Which of P, Q, G, T1 and T2 are needed: one C≡N bond and one lone pair of cyanic acid with its C–N bond stretched to 1.60 Å

Cyanic acid (CHNO, SMILES OC#N), with its C–N bond stretched from 1.14 to 1.60 Å. It lies in the xy plane. We keep 8 electrons in 7 atom-centred combinations of RHF/def2-SVP orbitals, and freeze the other 14. They are 1 = pz(O), 2 = sp(C→N), 3 = sp(N→C), 4 = pz(C), 5 = pz(N), 6 = p(C), 7 = p(N).

H = Σ h_pq E_pq + ½ Σ (pq|rs)(E_pq E_rs − δ_qr E_ps), where E_pq = a_p†a_q + b_p†b_q, and a and b annihilate up and down electrons. Our bounds are for this finite model, defined by these rounded integrals, with h_pq = h_qp, (pq|rs) = (qp|rs) = (rs|pq) and all others zero. Repulsion integrals under 2 were replaced by their mean field. All energies are in millihartree.
h11 = −2836, h22 = −3547, h33 = −3434, h44 = −3138, h55 = −3098, h66 = −3085, h77 = −3112, h14 = −105, h15 = −5, h23 = −314, h26 = 1, h27 = −4, h36 = −3, h37 = −4, h45 = −30, h67 = −27
(11|11) = 807, (11|22) = 307, (11|33) = 199, (11|44) = 357, (11|55) = 183, (11|66) = 350, (11|77) = 195, (22|22) = 749, (22|33) = 453, (22|44) = 608, (22|55) = 371, (22|66) = 596, (22|77) = 370, (33|33) = 850, (33|44) = 345, (33|55) = 672, (33|66) = 345, (33|77) = 669, (44|44) = 629, (44|55) = 303, (44|66) = 549, (44|77) = 299, (55|55) = 686, (55|66) = 299, (55|77) = 614, (66|66) = 596, (66|77) = 306, (77|77) = 679
(12|12) = 2, (14|14) = 5, (23|23) = 11, (24|24) = 99, (25|25) = 3, (26|26) = 100, (27|27) = 2, (34|34) = 2, (35|35) = 50, (36|36) = 2, (37|37) = 50, (45|45) = 4, (46|46) = 31, (57|57) = 34, (67|67) = 5
(11|14) = −8, (11|15) = 7, (11|45) = −11, (11|67) = −18, (22|14) = −14, (22|23) = 16, (22|26) = 4, (22|37) = 2, (22|45) = −6, (22|67) = −7, (33|14) = −10, (33|15) = 7, (33|23) = −18, (33|26) = 2, (33|37) = 2, (33|45) = −7, (33|67) = −10, (44|14) = −2, (44|15) = −2, (44|23) = 7, (44|45) = −15, (44|67) = −12, (55|14) = −8, (55|15) = 8, (55|23) = −21, (55|26) = 2, (55|45) = −9, (55|67) = −11, (66|14) = −3, (66|23) = 7, (66|45) = −12, (66|67) = −12, (77|14) = −7, (77|15) = 7, (77|23) = −22, (77|26) = 2, (77|37) = 2, (77|45) = −9, (77|67) = −13
(12|24) = −10, (12|35) = −2, (23|45) = 4, (23|67) = 5, (24|25) = 5, (24|34) = 5, (24|35) = 14, (25|34) = 2, (26|27) = 4, (26|36) = 6, (26|37) = 15, (27|36) = 2, (34|35) = 3, (36|37) = 3, (45|67) = 3, (46|57) = 3

We want the energy E of the lowest singlet to within 7. In which order should the standard conditions be added, and which make others redundant? The variational 2-RDM (two-electron reduced density matrix) lower bound, or bootstrap, is a semidefinite program. Its unknowns are the one- and two-body moments (expectation values), and it minimizes ⟨H⟩ under conditions that the true state meets. The moments that it finds, the minimizer, need not be those of any state. They can be taken real, and averaged over spin rotations and the changes of orbitals' signs that leave H unchanged. They obey the sum rules ⟨N⟩ = 8, ⟨E_pq N⟩ = 8⟨E_pq⟩ and ⟨S²⟩ = 0, with ⟨b_p†a_q S₊⟩ = 0 since S₊ = Σ a_p†b_p annihilates a singlet. The usual conditions are ⟨O†O⟩ ≥ 0 for every O that removes two electrons (the P condition), adds two (Q) or moves one (G), and each splits into a singlet and a triplet block by the spin of O. We start with P alone. We leave aside doublet T2, which is by far the largest block. At each step we try several further conditions, and keep the cheapest that meets the target, or else the cheapest that gains at least nine tenths as much as the best.

For orbital 1, say, α1 = a1†a1, β1 = b1†b1, α1′ = 1 − α1, n1 = E11, m1 = 2 − n1, q1 = n1 − 1, S1 is its spin, and z1 and s1 project on zero and single occupation. A configuration lists the number of electrons in each orbital. The upper bound comes from a trial state, here the lowest singlet eigenvector, at −15399.811. Its main configurations, with their weights rounded down, are 2111111 22.8%, 2110211 8.9%, 2200211 7.7%, 2201111 7.7%, 2111102 7.2%, 2201102 5.9%. Numbers are computed in floating point unless they are called proved. Proved bounds are rounded outwards. Unproved energies and gains can be off by 1 in their last digit, as we round them so that they add up. Working uses the printed numbers, an expectation value given without working uses the unrounded moments, and a 0 may be a small number rounded.

Step 1. P alone gives −20166.928, which leaves a gap of 4767.117. We show a few of the moments, rounded, in units of 10⁻³. We mostly pick ones that differ a lot from the trial state's, or that a test below depends on.
moment | meaning | trial state | minimizer
q3 | excess electrons in sp(N→C) | −174 | 2453
s3 | sp(N→C) singly occupied | 565 | 3453
z1 | pz(O) empty | 2 | −2837
m1q3 | holes in pz(O) times excess electrons in sp(N→C) | −31 | −14356
S1·S3 | spin correlation of pz(O) and sp(N→C) | −2 | −2475
E32 | an electron from sp(C→N) to sp(N→C) | 927 | 1370
E41 | an electron from pz(O) to pz(C) | 425 | 783
Against the trial state, the minimizer changes the terms of H that move no electrons by −4777.18. Among the others, it saves most on moving an electron from sp(C→N) to sp(N→C) (−198.74), then an electron from pz(O) to pz(C) (−143.18).

To find the numbered tests, we scan thousands of simple inequalities at the minimizer, and pick a few that it breaks, favouring short ones with a large estimated gain.

(1) This tests a diagonal element of Q on pz(O), with u = a1†b1†.
⟨u†u⟩ = ⟨α1′β1′⟩ = ⟨z1⟩ = −2837, which is impossible. The trial state gives 1.9.

(2) An odd number of electrons in sp(N→C) and pz(C) leaves a net spin. With Y = 2 m1 + q3 − q4 + 1 and T = S3 + S4, Y + 2Tz is odd, so its square is at least 1, and averaging over rotations gives 3Y² + 4T² ≥ 3.
⟨Y²⟩ = ⟨3 + 8 m1 + 2 q3 − 2 q4 + 8 z1 − s3 − s4 + 4 m1q3 − 4 m1q4 − 2 q3q4⟩ = 3000 + 8(−1837) + 2(2453) − 2(−837) + 8(−2837) − 3453 − 163 + 4(−14356) − 4(2162) − 2(−1547) = −94406
⟨T²⟩ = ⟨¾ s3 + ¾ s4 + 2 S3·S4⟩ = ¾(3453) + ¾(163) + 2(−114) = 2484
⟨3Y² + 4T² − 3⟩ = 3(−94406) + 4(2484) − 3000 = −276282, which is impossible. The trial state gives 7548.

Erdahl's T1 condition is ⟨O†O + OO†⟩ ≥ 0 for any sum O of products of three annihilators. The three-body terms cancel. T2 is like T1, but for products of a creator followed by two annihilators. Doublet or quartet limits O to that spin.
A condition's cost is its number of Lagrange multipliers: one for an equation or inequality, and r(r + 1)/2 for each spin block with r rows, which makes 3724 for P, Q and G. Its least eigenvalue is that of its matrix at the current minimizer, in the moments' units, with a row for each distinct product of operators. Its gain is the rise in the bound when we add it and solve again.
condition | cost | least eigenvalue | gain
singlet Q | 406 | −2997 | 3246.720
triplet Q | 231 | −1000 | 2777.498
singlet G | 1225 | −11992 | 4716.116
triplet G | 1225 | −5996 | 3208.648
doublet T1 | 6328 | −2999 | 3841.921
quartet T1 | 630 | −1000 | 2569.340
quartet T2 | 10878 | −5996 | 4150.574
We keep singlet G, and the gap falls to 51.001.

Step 2.
moment | meaning | trial state | minimizer
m1 | holes in pz(O) | 164 | 244
z1 | pz(O) empty | 2 | −35
S1·S4 | spin correlation of pz(O) and pz(C) | −64 | −177
E41 | an electron from pz(O) to pz(C) | 425 | 468
E41m1 | an electron from pz(O) to pz(C), times holes in pz(O) | 18 | −31

T2′ extends T2 by letting each of its two squares add its own single annihilators, on any of the same orbitals, to O.
(3) This tests the amplitude for moving an electron from pz(O) to pz(C) with the T2′ operators u = β1′a1 and v = b4†a1b1, writing (u,v) for ⟨u†v + vu†⟩.
(u,u) = ⟨α1β1′ + α1′β1′⟩ = ⟨½ m1⟩ = ½(244) = 122
(v,v) = ⟨α1β1β4′ + α1′β1′β4⟩ = ⟨½ − ½ m1 − ½ q4 + z1 + ½ m1q4⟩ = 500 − ½(244) − ½(−76) + (−35) + ½(69) = 415.5
(u,v) = ⟨−b4†b1 + b4†b1α1′⟩ = ⟨−½ E41 + ½ E41m1⟩ = −½(468) + ½(−31) = −249.5
For O = 2u + v, (O,O) = 4(122) + 415.5 + 4(−249.5) = −94.5, which is impossible. The trial state gives 37.

(4) This tests the amplitude for moving an electron from pz(O) to pz(C) with the Q operators u = a1†b1† and v = a1†b4†.
⟨u†u⟩ = ⟨α1′β1′⟩ = ⟨z1⟩ = −35, which is already impossible
⟨v†v⟩ = ⟨α1′β4′⟩ = ⟨¼ m1 − ¼ m1q4 − ⅓ S1·S4⟩ = ¼(244) − ¼(69) − ⅓(−177) ≈ 103
⟨u†v⟩ = ⟨−b4†b1α1′⟩ = ⟨−½ E41m1⟩ = −½(−31) = 15.5
For O = 5u − v, ⟨O†O⟩ = 25(−35) + 103 − 10(15.5) = −927, which is impossible. The trial state gives 181.

condition | cost | least eigenvalue | gain
singlet Q | 406 | −115 | 25.347
triplet Q | 231 | −24 | 7.476
triplet G | 1225 | −97 | 20.445
doublet T1 | 6328 | −117 | 28.740
quartet T1 | 630 | −22 | 5.468
quartet T2 | 10878 | −123 | 31.846
The last addition has cut the gain of quartet T1 from 2569.340 to 5.468. We keep doublet T1, and the gap falls to 22.261.

Step 3.
moment | meaning | trial state | minimizer
m1 | holes in pz(O) | 164 | 205
z1 | pz(O) empty | 2 | −19
S1·S4 | spin correlation of pz(O) and pz(C) | −64 | −103
E41 | an electron from pz(O) to pz(C) | 425 | 443
E32² | a pair from sp(C→N) to sp(N→C) | 353 | 282

(5) This tests the amplitude for moving an electron from sp(C→N) to sp(N→C) with the G operators u = b3†a3, v = b2†a3 and w = b3†a2.
⟨u†u⟩ = ⟨α3β3′⟩ = ⟨½ s3⟩ = ½(597) = 298.5
⟨v†v⟩ = ⟨β2′α3⟩ = ⟨¼ − ¼ q2 + ¼ q3 − ¼ q2q3 + ⅓ S2·S3⟩ = 250 − ¼(190) + ¼(−147) − ¼(−382) + ⅓(−434) ≈ 117
⟨w†w⟩ = ⟨α2β3′⟩ = ⟨¼ + ¼ q2 − ¼ q3 − ¼ q2q3 + ⅓ S2·S3⟩ = 250 + ¼(190) − ¼(−147) − ¼(−382) + ⅓(−434) ≈ 285
⟨u†v⟩ = ⟨−b3†b2α3⟩ = ⟨−½ E32n3⟩ = −½(357) = −178.5
⟨u†w⟩ = ⟨a3†a2 − a3†a2β3⟩ = ⟨½ E32 − ½ E32n3⟩ = ½(918) − ½(357) = 280.5
⟨v†w⟩ = ⟨−a3†b3†b2a2⟩ = ⟨−½ E32²⟩ = −½(282) = −141
For O = 9u + 7v − 5w, ⟨O†O⟩ = 81(298.5) + 49(117) + 25(285) + 126(−178.5) − 90(280.5) − 70(−141) = −829.5, which is impossible. The trial state gives 1129.

(6) This tests the amplitude for moving an electron from pz(C) to pz(N) with the Q operators u = a1†b1†, v = a4†b4† and w = a4†b5†.
⟨u†u⟩ = ⟨α1′β1′⟩ = ⟨z1⟩ = −19, which is already impossible
⟨v†v⟩ = ⟨α4′β4′⟩ = ⟨½ − ½ q4 − ½ s4⟩ = 500 − ½(−115) − ½(647) = 234
⟨w†w⟩ = ⟨α4′β5′⟩ = ⟨¼ − ¼ q4 − ¼ q5 + ¼ q4q5 − ⅓ S4·S5⟩ = 250 − ¼(−115) − ¼(269) + ¼(−274) − ⅓(−368) ≈ 266
⟨u†v⟩ = ⟨a4†b4†b1a1⟩ = ⟨½ E41²⟩ = ½(−27) = −13.5
⟨u†w⟩ = ⟨a4†b5†b1a1⟩ = ⟨½ E41E51⟩ = ½(4) = 2
⟨v†w⟩ = ⟨−b5†b4 + b5†b4α4⟩ = ⟨−½ E54m4⟩ = −½(437) = −218.5
For O = 7u + v + w, ⟨O†O⟩ = 49(−19) + 234 + 266 + 14(−13.5) + 14(2) + 2(−218.5) = −1029, which is impossible. The trial state gives 142.

condition | cost | least eigenvalue | gain
singlet Q | 406 | −30 | 11.419
triplet Q | 231 | −4.5 | 0.972
triplet G | 1225 | −24 | 7.041
quartet T1 | 630 | −3.3 | 0.278
quartet T2 | 10878 | −21 | 5.586
We keep singlet Q, and the gap falls to 10.842.

Step 4. The unit is now 10⁻⁴.
moment | meaning | trial state | minimizer
S1·S4 | spin correlation of pz(O) and pz(C) | −643 | −683
S2·S7 | spin correlation of sp(C→N) and p(N) | −512 | −637
S3·S6 | spin correlation of sp(N→C) and p(C) | −512 | −636
E41 | an electron from pz(O) to pz(C) | 4249 | 4274
E51E14 | electrons from pz(O) to pz(N) and from pz(C) to pz(O) | −738 | −767
Against the trial state, the minimizer changes the terms of H that move no electrons by −21.90. Among the others, it saves most on moving an electron from pz(O) to pz(C) (−0.77), then two electrons from pz(C) and p(C) to pz(N) and p(N) (−0.35), then two electrons from sp(C→N) and sp(N→C) to p(C) and p(N) (−0.32).

(7) This tests the amplitude for moving an electron from pz(C) to pz(N) with the Q operators u = b1†b4† and v = b1†b5†.
⟨u†u⟩ = ⟨β1′β4′⟩ = ⟨¼ m1 − ¼ m1q4 + ⅓ S1·S4⟩ = ¼(1676) − ¼(788) + ⅓(−683) ≈ −5.7, which is already impossible
⟨v†v⟩ = ⟨β1′β5′⟩ = ⟨¼ m1 − ¼ m1q5 + ⅓ S1·S5⟩ = ¼(1676) − ¼(902) + ⅓(−560) ≈ 6.8
⟨u†v⟩ = ⟨−b5†b4β1′⟩ = ⟨−⅙ E54m1 − ⅙ E51E14⟩ = −⅙(735) − ⅙(−767) ≈ 5.3
For O = 3u − v, ⟨O†O⟩ = 9(−5.7) + 6.8 − 6(5.3) ≈ −76, which is impossible. The trial state gives 1.

(8) This tests the amplitude for moving an electron from pz(O) to pz(C) with the T2 operators u = b1†a1a4 and v = b4†a1a4.
(u,u) = ⟨α1β1′α4 + α1′β1α4′⟩ = ⟨½ m1 − z1 + ⅔ S1·S4⟩ = ½(1676) − 11 + ⅔(−683) ≈ 372
(v,v) = ⟨α1α4β4′ + α1′α4′β4⟩ = ⟨½ s4 + ⅔ S1·S4⟩ = ½(6343) + ⅔(−683) ≈ 2716
(u,v) = ⟨b4†b1α1′ − b4†b1α4⟩ = ⟨−½ E41n4 + ½ E41m1⟩ = −½(2181) + ½(138) = −1021.5
For O = 8u + 3v, (O,O) = 64(372) + 9(2716) + 48(−1021.5) = −780, which is impossible. The trial state gives 209.

condition | cost | least eigenvalue | gain
triplet Q | 231 | −7.9 | 0.209
triplet G | 1225 | −73 | 1.139
quartet T1 | 630 | 8.6 | 0.000
quartet T2 | 10878 | −77 | 2.573
We keep quartet T2, and the gap falls to 8.269.

In one more step we solve with 3 conditions, but the one that we would keep narrows the gap by only 2%. We stop without it.

The bound falls short of the target.

We are left with singlet P, triplet P, singlet G, doublet T1, singlet Q and quartet T2, which cost 19474 and leave 8.269. For comparison, P, Q and G leave 14.644, and all nine blocks leave 8.136. Adding all of T2′ to those, at a cost of 74781, would leave 2.639.

For the conditions that we kept, the Lagrange multipliers write H as a constant plus terms with nonnegative expectation values (a sum-of-squares certificate, too long to print). Rounding them and the trial state, checking in exact arithmetic and rounding the result outwards proves −15408.080 ≤ E ≤ −15399.811.
Evaluating the certificate in the trial state shows where the remaining gap is, rounded so as to add up: 0.092 in singlet P, 3.938 in singlet G, 1.268 in doublet T1, 1.064 in singlet Q and 1.907 in quartet T2. The other condition has under 0.001.